He⁺ in a hard sphere with a cubic field and a magnetic field

In atomic units and without spin, H = ½(p + A)² − 2/r − 20(x⁴ + y⁴ + z⁴ − 3x²y² − 3y²z² − 3z²x²), with A = 5(−y, x, 0), in the continuum ball r < 1, with ψ = 0 at its wall. Enclose E, the lowest level with L_z ≡ 0 mod 4 and even parity in z. Levels are counted within that sector.

Bounds are rounded outwards (lower ones and floors down, upper ones up). Gaps come from the printed numbers.

Split off U = −20(x⁴ + y⁴ + z⁴ − 3x²y² − 3y²z² − 3z²x²) + 12.5(x² + y²), which is at least −20 in the ball. The rest, including 5L_z, separates, and local energies bound its first levels:
level | orbital (m) | at least | with U = −20
1 | 1s | −0.51 | −20.51
2 | 5g (−4) | 10.58 | −9.42
3 | 3d (0) | 13.31 | −6.69
4 | 2s | 13.31 | −6.69
5 | 5g (0) | 30.58 | 10.58
6 | 7i (−4) | 32.55 | 12.55
7 | 4d (0) | 37.25 | 17.25

Try f = (1 − r)Y(0, 0), where Y(ℓ, m) are normalized spherical harmonics with Condon–Shortley signs.
  (x⁴ + y⁴ + z⁴ − 3x²y² − 3y²z² − 3z²x²)Y(0, 0) = r⁴[(√70/42)Y(4, 4) + (1/3)Y(4, 0) + (√70/42)Y(4, −4)], and ⟨r⁴⟩ = 5/42.
  (x² + y²)Y(0, 0) = r²[(2/3)Y(0, 0) − (2√5/15)Y(2, 0)], and ⟨r²⟩ = 2/7.
With ⟨½p²⟩ = 5 and ⟨1/r⟩ = 5/2, E ≤ 5 − 5 + 50/21 ≤ 2.39, and the variance is 25.25. Temple's bound E ≥ ⟨H⟩ − variance/(ρ − ⟨H⟩) needs a floor ρ under level 2 but above ⟨H⟩, and −9.42 is too low.

To raise it, replace U by sU − 20(1 − s), so that every level rises with s. A floor ρ for one level then stays valid at larger s. There, each negative root of (H − ρ)v = μ(H − ρ)²v in a basis gives a floor ρ + 1/μ for one of the levels below (Lehmann). With 144 polynomials, and each s chosen beforehand from their Ritz values:
s | floor used | new floors, from level 1 | seconds, given the matrices
0.15 | 17.25 for level 7 | −17.24, −5.66, −3.62, −3.16, 13.90, 16.49 | 0.05
0.25 | 16.49 for level 6 | −15.07, −3.18, −1.58, −0.78, 16.09 | 0.009
0.9 | 16.09 for level 5 | −1.06, 11.38, 12.50, 14.99 | 0.007
0.95 | 14.99 for level 4 | 0.01, 12.37, 13.67 | 0.007
1 | 13.67 for level 3 | 1.08, 13.35 | 0.007
With ρ = 13.35 as the floor for level 2, the single function f gives about 2.381 − 25.25/10.97, so E ≥ 0.0. Two orthogonal functions, each normalized, do better:
function | row of H | row of H² | coefficient
(1 − r)Y(0, 0) | 2.381, 4.221 | 30.918, 105.238 | 5
(1 − r)(r − 1/2)Y(0, 0) | 4.221, 16.778 | 105.238, 453.674 | −1
That mixture has ⟨H⟩ ≈ 34.093/26 ≈ 1.311, ⟨H²⟩ ≈ 174.244/26 ≈ 6.702 and variance 4.98, so 0.89 ≤ E ≤ 1.32.

Lehmann's lower bound is Temple's for the best mixture. Here it and Ritz's upper bound use polynomials in r, x, y and z that vanish at the wall, and Δ ≈ 12.3 is the distance to level 2.
degree | functions | Lehmann from 13.35 | Ritz | gap/Δ | seconds, given the matrices
1 | 1 | 0.0 | 2.4 | 0.20 | 0.003
2 | 2 | 0.89 | 1.24 | 0.028 | 0.003
3 | 4 | 1.01 | 1.14 | 0.011 | 0.003
4 | 6 | 1.057 | 1.128 | 0.0058 | 0.003
5 | 11 | 1.072 | 1.094 | 0.0018 | 0.003
7 | 24 | 1.08357 | 1.08446 | 7.2e-5 | 0.004
9 | 45 | 1.08383 | 1.08422 | 3.2e-5 | 0.004
11 | 76 | 1.0841633 | 1.0841710 | 6.3e-7 | 0.007
The first floor, −9.42, is below E itself.

The best function has ⟨x⁴ + y⁴ + z⁴ − 3x²y² − 3y²z² − 3z²x²⟩ ≈ 0.00451 (f has 0) and ⟨x² + y²⟩ ≈ 0.117 (f has 0.190), and its largest weights are 0.9930 on Y(0, 0), 0.0052 on Y(2, 0), 9.3e-4 on Y(4, 0), 7.9e-4 on Y(4, −4) and 5.7e-5 on Y(4, 4) (uncertified).

Scaling the applied fields:
factor | steps in s | level 2's floor before | after | lower | upper
0.1 | 1 | 11.31 | 13.20 | −0.4823 | −0.4822
0.3 | 1 | 7.31 | 13.11 | −0.3418 | −0.3417
0.7 | 2 | −0.69 | 13.18 | 0.3214 | 0.3215
1 | 5 | −9.42 | 13.35 | 1.0841 | 1.0842
At factor 1.3 no bound was found.